Two atoms in a one-dimensional trap with a point barrier

Atoms A and B of masses 6 and 1 move on a continuous line, each in a harmonic trap with ħ = ω = 1, at whose centre sits a fixed point barrier C. Pairs repel by gδ(x − x′), with g(AB) = 2, g(AC) = 0.5 and g(BC) = 1. E is the lowest level of even parity.

Bounds are rounded outwards (lower ones down, upper ones up). Gaps come from the printed numbers.

In mass-scaled coordinates this is a plane oscillator, where a pair of reduced mass μ makes a δ line of strength γ = g√μ: 2√(6/7) = 1.8516 for AB, 0.5√6 = 1.2247 for AC and 1√1 = 1.0000 for BC. Each ordering fills a wedge of angle φ, with cos²φ = (6/7) × 6/6² = 1/7 (67.792°) for BAC, cos²φ = (6/7) × 1/1² = 6/7 (22.208°) for ABC and φ = 90° for ACB. Free levels are 1, 3, 3, 3, 5, 5, 5, 5, …, and hard cores on all three pairs give 1 + 180°/90.000° in ACB, so 1 ≤ E ≤ 3.

In the free state with (0, 0) quanta along and across AB, √π V = 1.8516 + 1.2247 + 1.0000 ≈ 4.076, so first order estimates 1 + 4.076/√π = 3.300, beyond even the hard-core value.

Weinstein weakens each line by letting it act on only n Hermite modes. With G their free resolvent, each negative eigenvalue of 1/γ + G(ε) is a level lifted above ε. Take ε = 2.05 and the mode exp(−x²/2), which leaves 1.55 for the motion across. On one line G = Γ(−0.525)/2Γ(−0.025) = 0.0437. Between lines √π G = Σⱼ C(2j, j) 4⁻ʲ cos²ʲφ/(2j + 1 − ε):
AB and AC: −1/1.05 + (1/14)/0.95 + (3/392)/2.95 + (5/5488)/4.95 + 0.000114/6.95 + …, so the whole series gives G = −0.4933
AB and BC: −1/1.05 + (3/7)/0.95 + (27/98)/2.95 + (135/686)/4.95 + (405/2744)/6.95 + …, so G = −0.1724
AC and BC: −1/1.05, so G = −0.5373.
On AB, AC and BC, 1/γ + G = [[0.5401 + 0.0437, −0.4933, −0.1724], [−0.4933, 0.8165 + 0.0437, −0.5373], [−0.1724, −0.5373, 1.0000 + 0.0437]], with eigenvalues −0.010, 0.955 and 1.54. Of one free level under 2.05, none can stay, so E ≥ 2.05. At 2.1, [[0.627, −0.467, −0.132], [−0.467, 0.903, −0.513], [−0.132, −0.513, 1.087]] lifts zero of one, too few.

Rayleigh–Ritz with polynomials in each wedge's polar coordinates gives upper bounds. Gaps are relative to the shift from 1, about 1.19.
n | trial functions | lower | upper | gap | time
1 | 7 | 2.05 | 2.22 | 14% | 0.10 s
2 | 19 | 2.175 | 2.195 | 1.7% | 0.14 s
4 | 61 | 2.1896 | 2.1934 | 0.32% | 0.19 s
8 | 127 | 2.1923 | 2.1934 | 0.092% | 0.35 s
16 | 271 | 2.19305 | 2.19336 | 0.026% | 0.98 s
32 | 433 | 2.19325 | 2.19336 | 0.0092% | 3.5 s
So 2.19325 ≤ E ≤ 2.19336. Eight modes give 1.839 without AB (whose trial ⟨V⟩ is 0.156), 1.752 without AC (whose trial ⟨V⟩ is 0.263) and 1.966 without BC (whose trial ⟨V⟩ is 0.143).

The same methods enclose the other low levels of this symmetry.
level | free | bounds (lower at n = 8) | all cores hard
second | 3 | [3.182511, 3.182546] | 1 + 180°/67.792° ≈ 3.655 in BAC
third | 3 | [3.99749, 3.99832] | 3 + 180°/90.000° ≈ 5.000 in ACB
fourth | 3 | [4.0740, 4.0757] | 1 + 360°/90.000° ≈ 5.000 in ACB
fifth | 5 | [5.158579, 5.158649] | 3 + 180°/67.792° ≈ 5.655 in BAC
sixth | 5 | [5.442929, 5.442931] | 1 + 360°/67.792° ≈ 6.310 in BAC

Scaling all couplings:
g(AB), g(AC), g(BC) | lower at n = 16 | upper
0.2, 0.05, 0.1 | 1.2128690 | 1.2128725
1, 0.25, 0.5 | 1.80104 | 1.80118
4, 1, 2 | 2.53840 | 2.53878
20, 5, 10 | 2.90107 | 2.90128